Is there a complete gap above band 2 of a rectangular lattice with plane group pg?

An atom in the infinite continuum has H = −∇² + V with

V = −1.5 cos x + 2.5 sin x cos y − 1.5 sin 2y.

The coordinates are the phases bᵢ·r of the cell's reciprocal basis, so ∇² = ∂x² + 0.5∂y², with energies in units of ħ²b₁²/2m. Reciprocal vectors G = (h, j) have integer entries, and |G|² = h² + 0.5j². Bound Δ = min E₃(k) − max E₂(k), over the whole Brillouin zone of the primitive cell.

Bounds are rounded outwards (lower ones down, upper ones up), and squared distances are rounded up. Percentages and bounds on Δ come from the printed numbers, unless marked “before rounding” or “by slope”.

Term by term V ≥ −(1.5×1 + 2.5×1 + 1.5×1) = −5.5, and subdividing the cell proves V ≥ v = −3.95. Treated as separate oscillators (uncertified), the wells give Δ ≈ 2.2.

well at (in units of π) | per primitive cell | V | curvatures κ | quanta √(2κ) | lowest level
(0.30, 1.19) | 2 | −3.95 | 2.31, 3.87 | 2.15, 2.78 | −1.49

Symmetry and time reversal leave 1/4 of the zone, a quadrilateral with corners Γ = (0, 0), Y = (0, 1/2), X = (1/2, 0) and S = (1/2, 1/2), where |k|² ≤ 3/8. Plane waves up to a cutoff give upper bounds. On the rest H(k) ≥ d(G) = (|G| − |k|max)² − 3.95. If every d exceeds 0, subtracting Σ V|G⟩⟨G|V/(d) over them (Schur) gives a lower matrix, whose levels below 0 are lower bounds at every k. Where a coarse search puts the edges, the two matrices give:

G² up to | waves | least d | E₂ at X | E₃ at X
2 | 11 | (√3 − 0.612)² − 3.95 ≈ −2.7 | ≤ −1.13, no lower bound | ≤ 0.15, no lower bound
5.5 | 27 | (√6 − 0.612)² − 3.95 ≈ −0.6 | ≤ −1.59, no lower bound | ≤ −0.19, no lower bound
11 | 51 | (√12 − 0.612)² − 3.95 ≈ 4.2 | [−1.695, −1.684] | [−0.2466, −0.2377]
22 | 101 | (√24 − 0.612)² − 3.95 ≈ 14.4 | [−1.68832, −1.68830] | [−0.24141, −0.24139]

With 101 waves, the symmetry points and corners show that Δ ≤ −0.24 + 1.69 = 1.45:

k | levels for V = 0 | lower bands, roughly | E₂ | E₃
Γ | 0, 1/2 (×2) | −1.7 | [−1.70, −1.69] | [−0.22, −0.21]
Y | 1/8 (×2), 9/8 (×6) | −1.7 | [−1.73, −1.72] | [−0.09, −0.08]
X | 1/4 (×2), 3/4 (×4) | −1.7 | [−1.69, −1.68] | [−0.25, −0.24]
S | 3/8 (×4) | −1.7 | [−1.72, −1.71] | [−0.14, −0.13]

In between, use that H(k) − |k|² is affine in k. Cut the domain into six cells and freeze the two lowest states of each centre. Their top Ritz value is at least E₂ and convex in k, so the corners prove E₂ ≤ −1.64:

corners | top Ritz value there
Γ, Y, (1/4, 1/4) | −1.64, −1.67, −1.67
Γ, (1/4, 0), (1/4, 1/4) | −1.65, −1.67, −1.67
(1/4, 0), X, (1/4, 1/4) | −1.67, −1.65, −1.67
(1/4, 1/4), Y, S | −1.68, −1.65, −1.64
(1/4, 1/4), X, (1/2, 1/4) | −1.66, −1.66, −1.68
(1/4, 1/4), (1/2, 1/4), S | −1.66, −1.68, −1.69

For E₃, cut the domain afresh, and in each cell add to the lower matrix a large multiple of the projector on the centre's two lowest states. That has rank two, so the least eigenvalue μ is still at most E₃. For any point c, μ − |k − c|² is concave in k, so its least value at the corners bounds the whole cell. With rounded entries this gives E₃ ≥ −0.27:

corners | μ there | c | squared distance to c | least difference
Γ, Y, (1/4, 1/4) | −0.25, −0.12, −0.21 | (0.07, 0.07) | 0.01, 0.10, 0.05 | −0.26
Γ, (1/4, 0), (1/4, 1/4) | −0.23, −0.24, −0.21 | (0.14, 0) | 0.02, 0.02, 0.05 | −0.26
(1/4, 0), X, (1/4, 1/4) | −0.24, −0.26, −0.21 | (0.42, 0.01) | 0.03, 0.01, 0.06 | −0.27
(1/4, 1/4), Y, S | −0.21, −0.14, −0.20 | (0.31, 0.47) | 0.03, 0.10, 0.04 | −0.24
(1/4, 1/4), X, (1/2, 1/4) | −0.22, −0.26, −0.22 | (0.43, 0.07) | 0.05, 0.01, 0.03 | −0.27
(1/4, 1/4), (1/2, 1/4), S | −0.21, −0.22, −0.16 | (0.39, 0.25) | 0.02, 0.02, 0.05 | −0.24

Conversely, E₂ ≥ −1.68832 at X and E₃ ≤ −0.24139 there too, so Δ ≤ 1.44693. The slack is the distance to that, as a share of its size. Now bisect the worst cell repeatedly, each half keeping its parent's bound if that is better. Here the corner values and distances aren't rounded. For comparison, the last column uses only that √(E + 3.95) has slope at most 1 in k, with at least as many cells.

cells | max E₂ ≤ | min E₃ ≥ | Δ ≥ | slack | time | Δ ≥, by slope
2 + 2 | −1.55 | −0.35 | 1.20 | 17% | 36 ms | −0.96
6 + 6 | −1.644 | −0.263 | 1.381 | 4.6% | 0.1 s | 0.14
24 + 24 | −1.6797 | −0.2417 | 1.4380 | 0.62% | 0.6 s | 0.78
100 + 24 | −1.68791 | −0.24166 | 1.44625 | 0.047% | 0.9 s | 1.13
400 + 24 | −1.68830 | −0.24166 | 1.44664 | 0.020% | 2.9 s | 1.30

So 1.44664 ≤ Δ ≤ 1.44693, and the gap is complete. Before rounding, the cutoff's uncertainty in the two levels behind the upper bound makes up 7.4% of this interval. Discarding the cells whose bounds rule them out puts the maximum within 0.079 of X and the minimum within 0.032 of X, up to symmetry. The oscillator estimate is about 1.5 times the gap.

The same proof at other depths gives:

V scaled by | max E₂ | min E₃ | Δ
0.25 | [0.16, 0.17] | [0.45, 0.46] | [0.28, 0.30]
0.5 | [−0.39, −0.38] | [0.32, 0.33] | [0.70, 0.72]
0.75 | [−1.02, −1.01] | [0.07, 0.08] | [1.08, 1.10]
1 | [−1.68832, −1.68830] | [−0.24166, −0.24139] | [1.44664, 1.44693]